Barta and Temple with polynomials for a Coulomb-plus-quadratic potential in a ball

(a) A particle in the unit ball, with ψ = 0 on the boundary, has H = −∇² + V with V = −6/r − 4r² (ħ²/2m = 1). E₀ is its lowest energy with angular momentum ℓ = 1. Enclose E₀.
(b) As in (a), with V = −6/r − 12r².
(c) As in (a), with V = −6/r − 20r².

Bounds are rounded outwards (lower ones down, upper ones up), the second level without V is rounded down, and energy variances are rounded up. Gaps and percentages come from the rounded numbers as printed.

(a) Writing ψ = rYf(r), with Y a spherical harmonic, makes f a radial function in 5 dimensions, with ∇²f = f″ + 4f′/r and weight r⁴.

If f > 0 inside, Barta's inequality gives E₀ ≥ inf U, where U = Hf/f.

For f = (1 − r)(1 − 2r/3) = 1 − 5r/3 + 2r²/3, Hf = 2/(3r) + 10/3 − 4r − 4r² + 20r³/3 − 8r⁴/3, and
  r(3 − 2r)(U − 7) = 2 − 9r + 14r² − 12r³ + 8r⁴ = (r − 1/2)²[8(r − 1/4)² + 15/2] ≥ 0
so E₀ ≥ 7.

Without V the second level of this sector is j² > 59, with j the second zero of the Bessel function of order 3/2. As for hydrogen, −(1/4)∇² − 6/r ≥ −(3/2)²/(1/4) = −9, which leaves 3/4 of the kinetic energy. As
  V + 6/r + 4 = 4 − 4r² = 4(1 − r²) ≥ 0
H's second level is E₁ ≥ 177/4 − 9 − 4 > 31 = ρ. If E₁ ≥ ρ, then (H − E₀)(H − ρ) ≥ 0, so a state of mean energy η < ρ and variance σ² gives Temple's bounds η − σ²/(ρ − η) ≤ E₀ ≤ η.

For f = 1 − 5r/3 + 2r²/3, (H − 7)f = 2/(3r) − 11/3 + 23r/3 − 26r²/3 + 20r³/3 − 8r⁴/3. Averaging over the normalized measure, ⟨rⁿ⟩ = 5/(n + 5). Then
  ‖f‖² = ⟨1 − 10r/3 + 37r²/9 − 20r³/9 + 4r⁴/9⟩ = 1 − 25/9 + 185/63 − 25/18 + 20/81 = 19/1134
  (f, (H − 7)f) = ⟨2/(3r) − 43/9 + 128r/9 − 215r²/9 + 236r³/9 − 176r⁴/9 + 80r⁵/9 − 16r⁶/9⟩ = 5/6 − 43/9 + 320/27 − 1075/63 + 295/18 − 880/81 + 40/9 − 80/99 = 31/6237
  ‖(H − 7)f‖² = ⟨4/(9r²) − 44/(9r) + 71/3 − 610r/9 + 1181r²/9 − 556r³/3 + 1772r⁴/9 − 1408r⁵/9 + 272r⁶/3 − 320r⁷/9 + 64r⁸/9⟩ = 20/27 − 55/9 + 71/3 − 1525/27 + 5905/63 − 695/6 + 8860/81 − 704/9 + 1360/33 − 400/27 + 320/117 = 727/162162
so η = 7 + (31/6237)/(19/1134) = 1525/209 and σ² = (727/162162)/(19/1134) − (62/209)² < 0.18. Thus E₀ ≥ 1525/209 − 0.18/(31 − 1525/209) > 7.2890.

So 7.2890 ≤ E₀ ≤ 7.2967, a gap of 0.038% of the kinetic energy (20.5). Numerically (uncertified) E₀ ≈ 7.29477. On the same scale the lower bounds 7.0000 and 7.2890 miss it by 1.4% and 0.028%, and the upper by 0.0094%.

(b) For f = (1 − r)(1 − r/2) = 1 − 3r/2 + r²/2, Hf = 4 − 3r − 12r² + 18r³ − 6r⁴, and
  (2 − r)(1 − r)(U − 7/2) = 1 + 9r/2 − 55r²/2 + 36r³ − 12r⁴ = (r − 3/5)²[r(108/5 − 12r) + 137/50] + 17/1250 + 3r/250 ≥ 0
so E₀ ≥ 7/2 = 3.5.

For f = (1 − r)(1 − r/2 − r²/12) = 1 − 3r/2 + 5r²/12 + r³/12, Hf = 29/6 − 4r − 25r²/2 + 18r³ − 5r⁴ − r⁵, and
  (1 − r)(12 − 6r − r²)(U − 19/5) = 62/5 + 102r/5 − 169r² + 1061r³/5 − 60r⁴ − 12r⁵ = (r − 2/3)²[r(1 − r)(88 + 12r) + 141r/5 + 11/10] + (335/18)(r − 4/5)² ≥ 0
so E₀ ≥ 19/5 = 3.8.

As for hydrogen, −(1/4)∇² − 6/r ≥ −(3/2)²/(1/4) = −9, which leaves 3/4 of the kinetic energy. As
  V + 6/r + 12 = 12 − 12r² = 12(1 − r²) ≥ 0
H's second level is E₁ ≥ 177/4 − 9 − 12 > 23 = ρ.

For f = 1 − 5r/3 + 2r²/3, (H − 5)f = 2/(3r) − 5/3 + 13r/3 − 46r²/3 + 20r³ − 8r⁴. Averaging over the normalized measure, ⟨rⁿ⟩ = 5/(n + 5). Then
  ‖f‖² = ⟨1 − 10r/3 + 37r²/9 − 20r³/9 + 4r⁴/9⟩ = 1 − 25/9 + 185/63 − 25/18 + 20/81 = 19/1134
  (f, (H − 5)f) = ⟨2/(3r) − 25/9 + 68r/9 − 71r²/3 + 436r³/9 − 464r⁴/9 + 80r⁵/3 − 16r⁶/3⟩ = 5/6 − 25/9 + 170/27 − 355/21 + 545/18 − 2320/81 + 40/3 − 80/33 = −50/6237
  ‖(H − 5)f‖² = ⟨4/(9r²) − 20/(9r) + 77/9 − 314r/9 + 869r²/9 − 1892r³/9 + 3916r⁴/9 − 2048r⁵/3 + 1936r⁶/3 − 320r⁷ + 64r⁸⟩ = 20/27 − 25/9 + 77/9 − 785/27 + 4345/63 − 2365/18 + 19580/81 − 1024/3 + 880/3 − 400/3 + 320/13 = 505/14742
so η = 5 + (−50/6237)/(19/1134) = 945/209 and σ² = (505/14742)/(19/1134) − (100/209)² < 1.82. Thus E₀ ≥ 945/209 − 1.82/(23 − 945/209) > 4.423.

So 4.423 ≤ E₀ ≤ 4.522, a gap of 0.49% of the kinetic energy (20.3). Numerically (uncertified) E₀ ≈ 4.4731. On the same scale the lower bounds 3.500, 3.800 and 4.423 miss it by 4.8%, 3.3% and 0.25%, and the upper by 0.24%.

(c) For f = (1 − r)(1 − r/2) = 1 − 3r/2 + r²/2, Hf = 4 − 3r − 20r² + 30r³ − 10r⁴, and
  (2 − r)(1 − r)(U + 1/6) = 25/3 − 13r/2 − 239r²/6 + 60r³ − 20r⁴ = (r − 3/4)²[r(30 − 20r) + 479/84] + (75/7)(r − 83/120)² ≥ 0
so E₀ ≥ −1/6 > −0.167.

As for hydrogen, −(1/4)∇² − 6/r ≥ −(3/2)²/(1/4) = −9, which leaves 3/4 of the kinetic energy. As
  V + 6/r + 20 = 20 − 20r² = 20(1 − r²) ≥ 0
H's second level is E₁ ≥ 177/4 − 9 − 20 > 15 = ρ.

For f = 1 − r − r²/2 + r³/2, (H − 2)f = −2/r + 9 − 4r − 22r² + 19r³ + 10r⁴ − 10r⁵. Averaging over the normalized measure, ⟨rⁿ⟩ = 5/(n + 5). Then
  ‖f‖² = ⟨1 − 2r + 2r³ − 3r⁴/4 − r⁵/2 + r⁶/4⟩ = 1 − 5/3 + 5/4 − 5/12 − 1/4 + 5/44 = 1/33
  (f, (H − 2)f) = ⟨−2/r + 11 − 12r − 47r²/2 + 95r³/2 − 81r⁵/2 + 29r⁶/2 + 10r⁷ − 5r⁸⟩ = −5/2 + 11 − 10 − 235/14 + 475/16 − 81/4 + 145/22 + 25/6 − 25/13 = −659/48048
  ‖(H − 2)f‖² = ⟨4/r² − 36/r + 97 + 16r − 456r² + 478r³ + 552r⁴ − 1096r⁵ + r⁶ + 820r⁷ − 280r⁸ − 200r⁹ + 100r¹⁰⟩ = 20/3 − 45 + 97 + 40/3 − 2280/7 + 1195/4 + 920/3 − 548 + 5/11 + 1025/3 − 1400/13 − 500/7 + 100/3 = 433/12012
so η = 2 + (−659/48048)/(1/33) = 2253/1456 and σ² = (433/12012)/(1/33) − (659/1456)² < 0.985. Thus E₀ ≥ 2253/1456 − 0.985/(15 − 2253/1456) > 1.474.

So 1.474 ≤ E₀ ≤ 1.548, a gap of 0.36% of the kinetic energy (20.3). Numerically (uncertified) E₀ ≈ 1.5350. On the same scale the lower bounds −0.167 and 1.474 miss it by 8.4% and 0.30%, and the upper by 0.064%.